Glauber dynamics of the Ising model with mixed couplings on the stack of kagome layers

Every site of the stack of kagome layers (each site has 4 in-plane bonds and 2 interlayer bonds) has a spin + or −. A configuration's weight has a factor 3/2 per in-plane bond with equal spins and 5/6 per interlayer bond with equal spins. At rate 1 each site is redrawn given the rest. Bound the generator's least nonzero decay rate Δ, for all large periodic systems whose sides are multiples of 6 cells.

All bounds and ranges are rounded outwards (lower limits down, upper ones up). The percentage width comes from the printed bounds.

Dobrushin's bound. A one-site difference between two coupled copies heals at rate 1. It spreads to a neighbour no faster than its influence, the total variation by which it changes that neighbour's law. So Δ ≥ 1 − Σ influence. Throughout, outside neighbours are treated as independent, even if shared or adjacent, which only adds cases. A site's law, as one neighbour (the partner) changes, with one row for each value of its odds:
other neighbours | odds +:− without the partner | P(+) if the partner is +, − | influence (decimals rounded up)
in-plane bond (largest only):
in-plane +++, interlayer ++ | 75:32 | 225/289, 25/41 | 0.1688
in-plane ++−, interlayer ++ | 25:24 | 25/41, 25/61 | 500/2501
in-plane ++−, interlayer +− | 3:2 | 9/13, 1/2 | 5/26
in-plane ++−, interlayer −− | 54:25 | 81/106, 36/61 | 1125/6466
in-plane +−−, interlayer ++ | 25:54 | 25/61, 25/106 | 1125/6466
in-plane +−−, interlayer +− | 2:3 | 1/2, 4/13 | 5/26
in-plane +−−, interlayer −− | 24:25 | 36/61, 16/41 | 500/2501
in-plane −−−, interlayer −− | 32:75 | 16/41, 64/289 | 0.1688
interlayer bond (largest only):
in-plane ++++, interlayer + | 135:32 | 225/289, 81/97 | 0.0566
in-plane +++−, interlayer + | 15:8 | 25/41, 9/13 | 44/533
in-plane +++−, interlayer − | 27:10 | 9/13, 81/106 | 99/1378
in-plane ++−−, interlayer + | 5:6 | 25/61, 1/2 | 11/122
in-plane ++−−, interlayer − | 6:5 | 1/2, 36/61 | 11/122
in-plane +−−−, interlayer + | 10:27 | 25/106, 4/13 | 99/1378
in-plane +−−−, interlayer − | 8:15 | 4/13, 16/41 | 44/533
in-plane −−−−, interlayer − | 32:135 | 16/97, 64/289 | 0.0566
With the largest influences rounded up, 1 − (4·1/5 + 2·11/122) gives Δ ≥ 6/305.

Pairs. Minus the generator is a sum H of projectors hₓ = 1 − (conditional average over site x), which commute unless adjacent, so H² ≥ H + Σ{h,h′} over bonds. Also {h,h′} ≥ −c(h + h′), with c the two sites' maximal correlation given the rest. The largest distinct values:
bond | their odds without each other | joint weights | c²
in-plane | 25:24, 25:24 | [[625,400], [400,576]] | 200000²/(1025·976·1025·976) = 0.0400
interlayer | 5:6, 5:6 | [[25,36], [36,36]] | 396²/(61·72·61·72) = 121/14884
So the largest c on each bond equals the largest influence, and this gains nothing on Dobrushin.

The coefficient of h may depend on the other sites, which h leaves alone. An exact check shows {h,h′} + ah + a′h′ ≥ 0 with these a, listed by the site's odds without its partner, for partner +, −:
interlayer bond: 135:32 → 0.057, 0.059; 243:40 → 0.045, 0.046; 15:8 → 0.084, 0.083; 27:10 → 0.072, 0.074; 40:243 → 0.046, 0.045; 32:135 → 0.059, 0.057; 5:6 → 0.092, 0.089; 6:5 → 0.089, 0.092; 10:27 → 0.074, 0.072; 8:15 → 0.083, 0.084
in-plane bond: 75:32 → 0.199, 0.159; 243:50 → 0.205, 0.102; 27:8 → 0.202, 0.129; 54:25 → 0.22, 0.156; 50:243 → 0.102, 0.205; 32:75 → 0.159, 0.199; 25:24 → 0.194, 0.207; 25:54 → 0.156, 0.22; 3:2 → 0.209, 0.183; 24:25 → 0.207, 0.194; 8:27 → 0.129, 0.202; 2:3 → 0.183, 0.209
Over its bonds, a site's a add up, for example, to 2·0.084 + 0.159 + 3·0.194 = 0.909 amid in-plane +++−, interlayer ++; 0.083 + 0.072 + 0.129 + 3·0.209 = 0.911 amid in-plane +++−, interlayer +−; 2·0.092 + 2·0.207 + 2·0.156 = 0.91 amid in-plane ++−−, interlayer ++; 0.089 + 0.089 + 2·0.183 + 2·0.183 = 0.91 amid in-plane ++−−, interlayer +−; 2·0.092 + 2·0.156 + 2·0.207 = 0.91 amid in-plane ++−−, interlayer −−; 0.072 + 0.083 + 0.129 + 3·0.209 = 0.911 amid in-plane +−−−, interlayer +−; 2·0.084 + 0.159 + 3·0.194 = 0.909 amid in-plane +−−−, interlayer −−; 0.045 + 0.059 + 4·0.202 = 0.912 amid in-plane −−−−, interlayer +−. The largest possible sum is 0.912, so Δ ≥ 0.088.

Clusters. A semidefinite program shares the products in H² among the bonds and the connected sets of k sites, so that each set's Σb{h,h′} + Σah is ≥ 0 for every boundary. Then Δ ≥ 1 − Σa, summed over the sets that contain a site.
k | shapes | boundary cases | Δ ≥ (each a constant) | Δ ≥ (each a depends on the neighbours) | unknowns in the latter | seconds
2 | 2 | 133 | 0.0199 | 0.0926 | 44 | 0.1
3 | 4 | 2235 | 0.0534 | 0.121 | 241 | 5
Without the positive products of non-neighbours, k = 3 gives 0.121.

Upper bound. Δ ≤ ⟨H²⟩/⟨H⟩ for any test function. Take Σεₓuₓ, with u = 1, −1 on +, − and ε changing sign across interlayer bonds only. With dₓ = hₓuₓ, the ratio is 1 + 2Σ_bonds Re(ε*ε′)⟨dd′⟩/Σ_sites |ε|²⟨d²⟩. Each average lies between its extremes over all boundary conditions of a surrounding patch:
patch | ⟨d²⟩ | ⟨dd′⟩ in-plane | ⟨dd′⟩ interlayer | Δ ≤
12 sites (0.03 s) | 0.659 to 0.873 | −0.158 to −0.101 | 0.0414 to 0.0698 | 0.443
14 sites (0.04 s) | 0.671 to 0.867 | −0.156 to −0.103 | 0.0421 to 0.0696 | 0.428
20 sites (1 s) | 0.71 to 0.848 | −0.15 to −0.109 | 0.0443 to 0.0683 | 0.382
Per cell, the last is 1 + (−12·0.109 − 6·0.0443)/(3·0.848). So 0.121 ≤ Δ ≤ 0.382, a width of 68% of the upper bound.